When do the charges 1 and −2 bind the state (2,0,0)?

An electron in ℝ³ has H = −½Δ − 1/r_A + 2/r_B in atomic units, with A and B fixed R apart. In ξ = (r_A+r_B)/R and η = (r_B−r_A)/R, that state has axial angular momentum m = 0, 2 nodes in ξ and no node in η. We enclose the critical distance R* beyond which its energy E is negative.

Bounds are rounded outwards (lower ones down, upper ones up). Gaps and percentages come from the printed bounds, and the last table's shares are rounded down.

Far apart it is A's n = 3 parabolic state with n₁ = 2 and n₂ = 0, and E ≈ −1/18 + 2/R − 18/R², whose first two terms cancel at R = 36. By scaling, a level once bound stays so as R grows. At zero energy, 2r_Ar_B·H splits into X = −∂(ξ²−1)∂ + Rξ and Y = −∂(1−η²)∂ − 3Rη. The state is bound exactly when X's third eigenvalue α and Y's lowest β have α + β < 0.
Put κ² = 2R and x = κ(ξ−1). Expand in Laguerre functions, f = e^(−x/2) Σ cₖLₖ(x). X is the diagonal κ(2k+1) + κ²/2 + ¼, plus D†D with D = x d/dx + ½. D†D is a sum of squares, Σ ¼[k·cₖ₋₁ − (k+1)cₖ₊₁]². On series Σ (2l+1)uₗPₗ(η) of Legendre polynomials, Y has the form Σ [(2l+1)(l²+l−3R)uₗ² + 3R(l+1)(uₗ−uₗ₊₁)²]. Dropping squares lowers every eigenvalue, setting coefficients to zero raises it, and the negative pivots of Gaussian elimination count a form's negative eigenvalues. Forms are shown rounded, but their pivots come from the exact ones.

Take κ = 7, so R = 24.5, and drop the squares that reach k ≥ 6 or l ≥ 8. X − 62 leaves a tail ≥ 53.7 and
−30.25c₀² − 16.25c₁² − 2.25c₂² + 11.75c₃² + 25.75c₄² + 39.75c₅² + 0.25c₁² + 0.25(c₀ − 2c₂)² + 0.25(2c₁ − 3c₃)² + 0.25(3c₂ − 4c₄)² + 0.25(4c₃ − 5c₅)²,
with the pivots −30.0 (c₀), −15.0 (c₁), 1.01 (c₂), 18.2 (c₃), 20.8 (c₄), 44.6 (c₅), so α ≥ 62. Y + 62 leaves a tail ≥ 60.5 and this matrix:
l | diagonal | to l+1 | pivot
0 | 62 | −73.5 | 62.0
1 | 192 | −147 | 105
2 | 340 | −220.5 | 134
3 | 518 | −294 | 155
4 | 738 | −367.5 | 180
5 | 1012 | −441 | 263
6 | 1352 | −514.5 | 613
7 | 1182 | – | 750
With no negative pivot, β ≥ −62, so R* ≥ 24.5.

Take κ = 7.2, so R = 25.92, and zero the coefficients with k ≥ 6 or l ≥ 8. X − 65.5 leaves the form
−32.13c₀² − 17.73c₁² − 3.33c₂² + 11.07c₃² + 25.47c₄² + 39.87c₅² + 0.25c₁² + 0.25(c₀ − 2c₂)² + 0.25(2c₁ − 3c₃)² + 0.25(3c₂ − 4c₄)² + 0.25(4c₃ − 5c₅)² + 0.25(5c₄)² + 0.25(6c₅)²,
with the pivots −31.9 (c₀), −16.5 (c₁), −0.0722 (c₂), 17.5 (c₃), 160 (c₄), 53.7 (c₅), so α < 65.5. Y + 65.5 leaves this matrix:
l | diagonal | to l+1 | pivot
0 | 65.5 | −77.76 | 65.5
1 | 202.5 | −155.5 | 110
2 | 357.5 | −233.3 | 138
3 | 542.5 | −311.0 | 148
4 | 769.5 | −388.8 | 116
5 | 1051 | −466.6 | −248
6 | 1398 | −544.3 | 2275
7 | 1823 | – | 1692
With one negative pivot, β < −65.5, so R* < 25.92.

With R tuned, longer cuts close in on R*:
Laguerre terms | Legendre terms | R* ≥ | R* < | gap/R* | time
4 | 2 | 15 | 106 | 359% | 10 ms
4 | 4 | 19.6 | 28.5 | 35% | 10 ms
6 | 6 | 24.79 | 25.48 | 2.7% | 10 ms
6 | 8 | 25.275 | 25.339 | 0.25% | 10 ms
9 | 10 | 25.330924 | 25.331022 | 0.00039% | 20 ms
13 | 12 | 25.3310056 | 25.3310059 | 1.2×10⁻⁶% | 30 ms
The estimate 36 was 42% too large.

Past 25.3, separation at E < 0 encloses the energy:
R | E | share of −1/18, at least | large-R series
28 | [−0.00426, −0.00351] | 6.3% | −0.00709
33 | [−0.00917, −0.00916] | 16% | −0.0115
41 | [−0.0162, −0.0161] | 28% | −0.0175
51 | [−0.0226, −0.0225] | 40% | −0.0233
76 | [−0.0322, −0.0321] | 57% | −0.0324
130 | [−0.0412, −0.0411] | 73% | −0.0412